Local energies of the spin-½ XXZ comb

Each cell n ∈ ℤ has spins aₙ and bₙ of length ½ (ħ = 1), and

H = Σₙ [−(aˣₙaˣₙ₊₁ + aʸₙaʸₙ₊₁) + 0.5 aᶻₙaᶻₙ₊₁ + 1.5 (aˣₙbˣₙ + aʸₙbʸₙ) − 0.75 aᶻₙbᶻₙ].

Bound the ground-state energy per cell, e, by Barta's inequality with Jastrow functions.

Bounds are rounded outwards (lower ones down, upper ones and ⟨H⟩ up). Gaps come from the printed bounds.

Turning every aₙ by π about z leaves no positive off-diagonal element. The ground state is then nonnegative, so for any ψ > 0, e is an average of the local energy Hψ/ψ per cell over configurations, and at least its minimum. A pattern lists the sites in the order a₁, b₁, a₂, … and repeats.

For ψ = 1 the local energy is −0.0625 on ↑↑, −0.4375 on ↑↓, −0.25 on ↑↑↑↓, −1 on ↑↑↓↑, −1.1875 on ↑↓↓↑ and −0.9375 on ↑↓↑↓↓↑, and a search of all patterns finds nothing lower than −1.1875.

For ψ = Πₙ u^(2 bᶻₙaᶻₙ₊₁), lowering aᶻₙ and raising aᶻₙ₊₁ multiplies ψ by u^(−2bᶻₙ₋₁ + 2bᶻₙ); lowering aᶻₙ and raising bᶻₙ, by u^(−2bᶻₙ₋₁ + 2aᶻₙ₊₁) (with the values before the move).

pattern | local energy | at u = 7/6
↑↑ | −0.0625 | −0.0625
↑↓ | 0.3125 − 0.75u² | −0.7083
↑↑↑↓ | −0.25 | −0.2500
↑↑↓↑ | −1 | −1.0000
↑↑↓↓ | −0.3125 − 0.5u² | −0.9931
↑↓↓↑ | 0.0625 − 1.25u⁻² | −0.8559
↑↑↓↑↓↑ | −0.5625 − 0.25u² | −0.9028

Each piece of the local energy depends on at most four consecutive spins, so a configuration is a path through overlapping words, and the lowest is a cycle. The table shows a few, including the lowest from a search of them all, the pattern ↑↑↓↑, so e ≥ −1.

For ψ = Πₙ u^(2 aᶻₙbᶻₙ) v^(2 aᶻₙaᶻₙ₊₁), lowering aᶻₙ and raising aᶻₙ₊₁ multiplies ψ by u^(−2bᶻₙ + 2bᶻₙ₊₁) v^(−2aᶻₙ₋₁ + 2aᶻₙ₊₂); lowering aᶻₙ and raising bᶻₙ, by v^(−2aᶻₙ₋₁ − 2aᶻₙ₊₁).

pattern | local energy | at u = 5/6, v = 5/6
↑↑ | −0.0625 | −0.0625
↑↓ | 0.3125 − 0.75v⁻² | −0.7675
↑↑↑↓ | 0.125 − 0.375v⁻² | −0.4150
↑↑↓↑ | −0.125 − 0.875v² | −0.7326
↑↑↓↓ | −0.3125 − 0.5u⁻²v² | −0.8125
↑↓↓↑ | 0.0625 − 0.75v² − 0.5u²v² | −0.6995
↑↑↓↑↓↑ | −0.8125 | −0.8125
↑↓↑↓↓↑↓↑ | −0.5625 − 0.25u²v⁻² | −0.8125

With words of seven spins, the search finds no cycle below the pattern ↑↑↓↓, so e ≥ −0.8125.

A matrix-product state of bond dimension 32 gives e ≤ −0.731. Each row below optimizes one factor for every product of z components of its type and of even degree. Distances count places in the order above. The factors printed above were simplified, so a row of the same type can do better. A gap is the distance to −0.731 as a fraction of |e| ≈ 0.731.

products | factors | e ≥ | gap | some lowest patterns | ⟨H⟩ in ψ | time
pairs, distance ≤ 1 | 2 | −1 | 37% | ↑↑↓↑, ↑↓↓↑, ↑↓↓↓ | −0.627 | 0.01 s
pairs, distance ≤ 2 | 4 | −0.799 | 9.3% | ↑↑↓↓, ↑↓↓↑, ↑↑↓↓↓↑ | −0.691 | 0.02 s
pairs, distance ≤ 3 | 6 | −0.783 | 7.1% | ↑↑↓↓, ↑↓↓↑, ↑↑↓↑↓↑ | −0.690 | 0.02 s
pairs, distance ≤ 4 | 8 | −0.767 | 4.9% | ↑↑↓↓, ↑↓↓↑, ↑↑↑↑↓↓↓↓ | −0.704 | 0.05 s
pairs, distance ≤ 5 | 10 | −0.764 | 4.5% | ↓↑, ↑↑↓↓, ↑↓↓↑ | −0.706 | 0.2 s
pairs, distance ≤ 6 | 12 | −0.759 | 3.8% | ↓↑, ↑↑↓↓, ↑↓↓↑ | not computed | 0.6 s
degree ≤ 4, distance ≤ 3 | 8 | −0.777 | 6.3% | ↑↓↓↑, ↑↓↑↓↓↓, ↑↑↓↓↓↑↑↓ | −0.685 | 0.05 s
degree ≤ 4, distance ≤ 4 | 16 | −0.760 | 4.0% | ↑↓↓↑, ↑↑↑↑↓↓↓↓, ↑↑↑↓↓↓↓↑ | −0.711 | 0.1 s

So local energies and that state give −0.759 ≤ e ≤ −0.731. The lower bound comes from the optimized factors of the row “pairs, distance ≤ 6”, by a separate certificate that is not printed. For comparison, locally translation-invariant density matrices on eight spins give e ≥ −0.748 (0.2 s), a gap of 0.017, which is 1.6 times narrower than the 0.028 of local energies. Altogether, with those density matrices, −0.748 ≤ e ≤ −0.731.